Kerr modes with pair creation on an open chain of three sites

The a are boson annihilation operators, with no limit on the numbers n = a†a. Enclose the lowest eigenvalue E₀ of
  (a) H = 2a₁†a₁ + 2a₂†a₂ + 2a₃†a₃ + a₁†²a₁² + a₂†²a₂² + a₃†²a₃² − (12a₁ + 12a₂ + 12a₃ + 2a₁a₂ + 2a₂a₃ + h.c.)
  (b) H = −2a₁†a₁ − 2a₂†a₂ − 2a₃†a₃ + a₁†²a₁² + a₂†²a₂² + a₃†²a₃² − (2a₁ + 12a₂ + 2a₃ + 4a₁a₂ + 4a₂a₃ + h.c.)
  (c) H = 2a₁†a₁ + a₂†a₂ + 2a₃†a₃ + a₁†²a₁² + 2a₂†²a₂² + a₃†²a₃² − (12a₁ + 4a₂ + 12a₃ + 4a₁a₂ + 4a₂a₃ + h.c.)
  (d) H = 4a₁†a₁ + 6a₂†a₂ + 4a₃†a₃ + a₁†²a₁² + a₂†²a₂² + a₃†²a₃² − (12a₁ + 3a₂ + 12a₃ + 2a₁a₂ + 2a₂a₃ + h.c.)

Bounds are rounded outwards (lower ones down, upper ones up). Percentages come from the rounded numbers as printed.

(a) With |A|² = A†A, put each term that changes the n's into a square:
  2|a₁ − a₂†|² = 2 + 2a₁†a₁ + 2a₂†a₂ − (2a₁a₂ + h.c.)
  2|a₂ − a₃†|² = 2 + 2a₂†a₂ + 2a₃†a₃ − (2a₂a₃ + h.c.)
  6|−2 + a₁|² = 24 + 6a₁†a₁ − (12a₁ + h.c.)
  6|−2 + a₂|² = 24 + 6a₂†a₂ − (12a₂ + h.c.)
  6|−2 + a₃|² = 24 + 6a₃†a₃ − (12a₃ + h.c.)
Since a†²a² = n(n − 1), what is left is −76 and a function of each whole number n:
  n₁(n₁ − 1) − 6n₁ ≥ −12, at n₁ = 3
  n₂(n₂ − 1) − 8n₂ ≥ −20, at n₂ = 4
  n₃(n₃ − 1) − 6n₃ ≥ −12, at n₃ = 3
The squares are nonnegative, so adding all this gives E₀ ≥ −120.

For an upper bound, take coherent states with α = (2, 2, 2), which replace each a and a† by its α. Then ⟨H⟩ = 2·4 + 2·4 + 2·4 + 16 + 16 + 16 − 24·2 − 24·2 − 24·2 − 4·4 − 4·4 = −104.

Hence −120 ≤ E₀ ≤ −104, a gap of 15% of the trial energy's depth below the vacuum (at 0).

(b) Take
  (1/3)|4a₁ − 3a₂†|² = 3 + (16/3)a₁†a₁ + 3a₂†a₂ − (4a₁a₂ + h.c.)
  (1/5)|4a₂ − 5a₃†|² = 5 + (16/5)a₂†a₂ + 5a₃†a₃ − (4a₂a₃ + h.c.)
  |−2 + a₁|² = 4 + a₁†a₁ − (2a₁ + h.c.)
  (6/5)|−5 + 2a₂|² = 30 + (24/5)a₂†a₂ − (12a₂ + h.c.)
  |−2 + a₃|² = 4 + a₃†a₃ − (2a₃ + h.c.)
What is left is −46 and
  n₁(n₁ − 1) − (25/3)n₁ ≥ −65/3, at n₁ = 5
  n₂(n₂ − 1) − 13n₂ ≥ −49, at n₂ = 7
  n₃(n₃ − 1) − 8n₃ ≥ −20, at n₃ = 4
So E₀ ≥ −410/3 ≥ −136.6667.

For an upper bound, take coherent states with α = (2, 2.5, 2). Then ⟨H⟩ = −2·4 − 2·6.25 − 2·4 + 16 + 39.0625 + 16 − 4·2 − 24·2.5 − 4·2 − 8·5 − 8·5 = −113.4375.

Hence −136.6667 ≤ E₀ ≤ −113.4375, a gap of 20% of the trial energy's depth below the vacuum (at 0).

(c) Take
  4|a₁ − a₂†|² = 4 + 4a₁†a₁ + 4a₂†a₂ − (4a₁a₂ + h.c.)
  (1/3)|4a₂ − 3a₃†|² = 3 + (16/3)a₂†a₂ + 3a₃†a₃ − (4a₂a₃ + h.c.)
  6|−2 + a₁|² = 24 + 6a₁†a₁ − (12a₁ + h.c.)
  2|−2 + a₂|² = 8 + 2a₂†a₂ − (4a₂ + h.c.)
  6|−2 + a₃|² = 24 + 6a₃†a₃ − (12a₃ + h.c.)
What is left is −63 and
  n₁(n₁ − 1) − 8n₁ ≥ −20, at n₁ = 4
  2n₂(n₂ − 1) − (31/3)n₂ ≥ −19, at n₂ = 3
  n₃(n₃ − 1) − 7n₃ ≥ −16, at n₃ = 4
So E₀ ≥ −118.

For an upper bound, take coherent states with α = (2, 1.5, 2). Then ⟨H⟩ = 2·4 + 2.25 + 2·4 + 16 + 2·5.0625 + 16 − 24·2 − 8·1.5 − 24·2 − 8·3 − 8·3 = −95.625.

Hence −118 ≤ E₀ ≤ −95.625, a gap of 23% of the trial energy's depth below the vacuum (at 0).

(d) Take
  2|a₁ − a₂†|² = 2 + 2a₁†a₁ + 2a₂†a₂ − (2a₁a₂ + h.c.)
  (1/3)|3a₂ − 2a₃†|² = 4/3 + 3a₂†a₂ + (4/3)a₃†a₃ − (2a₂a₃ + h.c.)
  (4/5)|−5 + 3a₁|² = 20 + (36/5)a₁†a₁ − (12a₁ + h.c.)
  3|−1 + a₂|² = 3 + 3a₂†a₂ − (3a₂ + h.c.)
  (4/5)|−5 + 3a₃|² = 20 + (36/5)a₃†a₃ − (12a₃ + h.c.)
What is left is −139/3 and
  n₁(n₁ − 1) − (26/5)n₁ ≥ −48/5, at n₁ = 3
  n₂(n₂ − 1) − 2n₂ ≥ −2, at n₂ = 1
  n₃(n₃ − 1) − (68/15)n₃ ≥ −38/5, at n₃ = 3
So E₀ ≥ −983/15 ≥ −65.5334.

For an upper bound, take coherent states with α = (1.5, 1, 1.5). Then ⟨H⟩ = 4·2.25 + 6 + 4·2.25 + 5.0625 + 1 + 5.0625 − 24·1.5 − 6 − 24·1.5 − 4·1.5 − 4·1.5 = −54.875.

Hence −65.5334 ≤ E₀ ≤ −54.875, a gap of 19% of the trial energy's depth below the vacuum (at 0). Numerically (uncertified) E₀ ≈ −56.6382, so the lower bound has 83% of the slack.